Building the Kantorovich potential of six atoms on 11 sites of a simple cubic lattice

A finite lattice model has six atoms, at most one per site. The sites are A (1,0,0), B (2,0,0), C (3,0,0), D (1,1,0), E (2,1,0), F (1,2,0), G (2,2,0), H (1,0,1), J (0,1,1), K (1,1,1), L (2,1,1). The soft-core pair energy 200/(1 + r⁶/64) is rounded to w = 197, 178, 141, 100, 68, 46, 22, 9 at squared distances r² = 1, 2, 3, 4, 5, 6, 8, 11. The mean occupations are ρ = A 0.6, B 0.6, C 0.1, D 0.9, E 0.9, F 0.4, G 0.3, H 0.5, J 0.2, K 0.8, L 0.7. A plan is a mixture of configurations (lists of occupied sites) with these means, and V is the least mean repulsion of any plan. No quantum state with these occupations has less.

The pair energies are
    B   C   D   E   F   G   H   J   K   L
A 197 100 197 178 100  68 197 141 178 141
B     197 178 197  68 100 178  46 141 178
C          68 178  22  68  68   9  46 141
D             197 197 178 178 178 197 178
E                 178 197 141  68 178 197
F                     197  68 141 178 141
G                          46  46 141 178
H                             178 197 178
J                                 197 100
K                                     197

Given any potential u on the sites, call a configuration's repulsion minus its sum of u its net energy. If c is the lowest of the 462 net energies, averaging gives V ≥ c + Σ u_i ρ_i. Start from the Hartree potential Σ_{j≠i} w_ij ρ_j, rounded: u = A 894, B 868, C 600, D 948, E 915, F 803, G 794, H 878, J 721, K 923, L 919. The lowest is ACFGHJ, with c = 1449 − 894 − 600 − 803 − 794 − 878 − 721 = −3241, so V ≥ −3241 + 5318.2 = 2077.2.

If every lowest configuration has at most k atoms in a set S, but ρ(S) > k, raising u on S by δ gains δ(ρ(S) − k), until a fuller configuration ties. Each step scans many sets for an S with a large gain. It lists the configurations that are lowest, then one that ties with them soonest and its present net energy.
1. S = DEHJKL has ρ = 4 but gets 2 from ACFGHJ. CEGHJK has 4 there, at 1758 − 600 − 915 − 794 − 878 − 721 − 923 = −3073, so δ = 168/2 = 84. Now u = (894, 868, 600, 1032, 999, 803, 794, 962, 805, 1007, 1003), c = −3409, V ≥ 2245.2.
2. S = ABCDEKL has ρ = 4.6 but gets at most 3 from ACFGHJ, CEGHJK. CDEJKL has 5 there, at 2129 − 600 − 1032 − 999 − 805 − 1007 − 1003 = −3317, so δ = 92/2 = 46. Now u = (940, 914, 646, 1078, 1045, 803, 794, 962, 805, 1053, 1049), c = −3547, V ≥ 2318.8.
3. S = ABDEF has ρ = 3.4 but gets at most 2 from CDEJKL, CEGHJK. BEFHJL has 3 there, at 2057 − 914 − 1045 − 803 − 962 − 805 − 1049 = −3521, so δ = 26. Now u = (966, 940, 646, 1104, 1071, 829, 794, 962, 805, 1053, 1049), c = −3599, V ≥ 2355.2.
4. S = ABDEFGHKL has ρ = 5.7 but gets at most 5 from BEFHJL, CDEJKL. ADEFHL has 6 there, at 2466 − 966 − 1104 − 1071 − 829 − 962 − 1049 = −3515, so δ = 84. Now u = (1050, 1024, 646, 1188, 1155, 913, 878, 1046, 805, 1137, 1133), c = −4019, V ≥ 2414.
5. S = ABDEFGK has ρ = 4.5 but gets at most 4 from ADEFHL, BEFHJL. ABFGHK has 5 there, at 2054 − 1050 − 1024 − 913 − 878 − 1046 − 1137 = −3994, so δ = 25. Now u = (1075, 1049, 646, 1213, 1180, 938, 903, 1046, 805, 1162, 1133), c = −4119, V ≥ 2426.5.
6. S = ABCEHKL has ρ = 4.2 but gets 4 from ABFGHK, ADEFHL. BEFHKL has 5 there, at 2415 − 1049 − 1180 − 938 − 1046 − 1162 − 1133 = −4093, so δ = 26. Now u = (1101, 1075, 672, 1213, 1206, 938, 903, 1072, 805, 1188, 1159), c = −4223, V ≥ 2431.7.
7. S = CDEFGKL has ρ = 4.1 but gets at most 4 from ABFGHK, ADEFHL, BEFHKL. CDEFHK has 5 there, at 2091 − 672 − 1213 − 1206 − 938 − 1072 − 1188 = −4198, so δ = 25. Now u = (1101, 1075, 697, 1238, 1231, 963, 928, 1072, 805, 1213, 1184), c = −4323, V ≥ 2434.2.
8. S = DEGKL has ρ = 3.6 but gets 3 from ADEFHL, BEFHKL, CDEFHK. BDEJKL has 4 there, at 2427 − 1075 − 1238 − 1231 − 805 − 1213 − 1184 = −4319, so δ = 4. Now u = (1101, 1075, 697, 1242, 1235, 963, 932, 1072, 805, 1217, 1188), c = −4335, V ≥ 2436.6.
9. S = ABDEG has ρ = 3.3 but gets at most 3 from ADEFHL, BDEJKL, BEFHKL, CDEFHK. ADEGHK has 4 there, at 2468 − 1101 − 1242 − 1235 − 932 − 1072 − 1217 = −4331, so δ = 4. Now u = (1105, 1079, 697, 1246, 1239, 963, 936, 1072, 805, 1217, 1188), c = −4347, V ≥ 2437.8.
10. S = DFGKL has ρ = 3.1 but gets 3 from ADEFHL, ADEGHK, BDEJKL. ACDFKL has 4 there, at 2081 − 1105 − 697 − 1246 − 963 − 1217 − 1188 = −4335, so δ = 12. Now u = (1105, 1079, 697, 1258, 1239, 975, 948, 1072, 805, 1229, 1200), c = −4383, V ≥ 2439.
11. S = BFG has ρ = 1.3 but gets 1 from ACDFKL, ADEFHL, ADEGHK, BDEJKL. BDEFHK has 2 there, at 2471 − 1079 − 1258 − 1239 − 975 − 1072 − 1229 = −4381, so δ = 2. Now u = (1105, 1081, 697, 1258, 1239, 977, 950, 1072, 805, 1229, 1200), c = −4385, V ≥ 2439.6.
12. S = AB has ρ = 1.2 but gets 1 from ACDFKL, ADEFHL, ADEGHK, BDEFHK, BDEGHK, BDEJKL. ABDFKL has 2 there, at 2466 − 1105 − 1081 − 1258 − 977 − 1229 − 1200 = −4384, so δ = 1. Now u = (1106, 1082, 697, 1258, 1239, 977, 950, 1072, 805, 1229, 1200), c = −4386, V ≥ 2439.8.
13. S = ABCDE has ρ = 3.1 but gets 3 from ABDFKL, ABEFKL, ACDFKL, ADEFHL, ADEGHK, BDEFHK, BDEGHK, BDEJKL. ABDEKL has 4 there, at 2729 − 1106 − 1082 − 1258 − 1239 − 1229 − 1200 = −4385, so δ = 1. Now u = (1107, 1083, 698, 1259, 1240, 977, 950, 1072, 805, 1229, 1200), c = −4389, V ≥ 2439.9.

The lowest configurations can now be mixed into ρ, and such a plan attains the bound:
probability | configuration | repulsion | sum of u
0.2 | ADEFHL | 2466 | 6855
0.2 | BDEGHK | 2444 | 6833
0.2 | BDEJKL | 2427 | 6816
0.1 | ABDEKL | 2729 | 7118
0.1 | ABEFKL | 2447 | 6836
0.1 | ACDFKL | 2081 | 6470
0.1 | ADEGHK | 2468 | 6857
Hence V = 0.2·2466 + 0.2·2444 + 0.2·2427 + 0.1·2729 + 0.1·2447 + 0.1·2081 + 0.1·2468 = 2439.9, which is 219.11 below the mean field, Σ_{i<j} w_ij ρ_i ρ_j = 2659.01. Relative to that 219.11, the gap was 166% initially, 39% after step 3, 2.6% after step 7, 0.41% after step 10 and 0.046% after step 12.

An error in the potential leaves the bound valid, at this price:
change | a lowest configuration | change in c | change in Σ u_i ρ_i | loss
u_D + 5 | ABDEKL | −5 | 4.5 | 0.5
u_D − 5 | ABEFKL | 0 | −4.5 | 4.5
u_K + 5 | ABDEKL | −5 | 4 | 1
u_K − 5 | ADEFHL | 0 | −4 | 4
u_A + 5 | ABDEKL | −5 | 3 | 2
u_A − 5 | BDEFHK | 0 | −3 | 3
u_H + 5 | ADEFHL | −5 | 2.5 | 2.5
u_H − 5 | ABDEKL | 0 | −2.5 | 2.5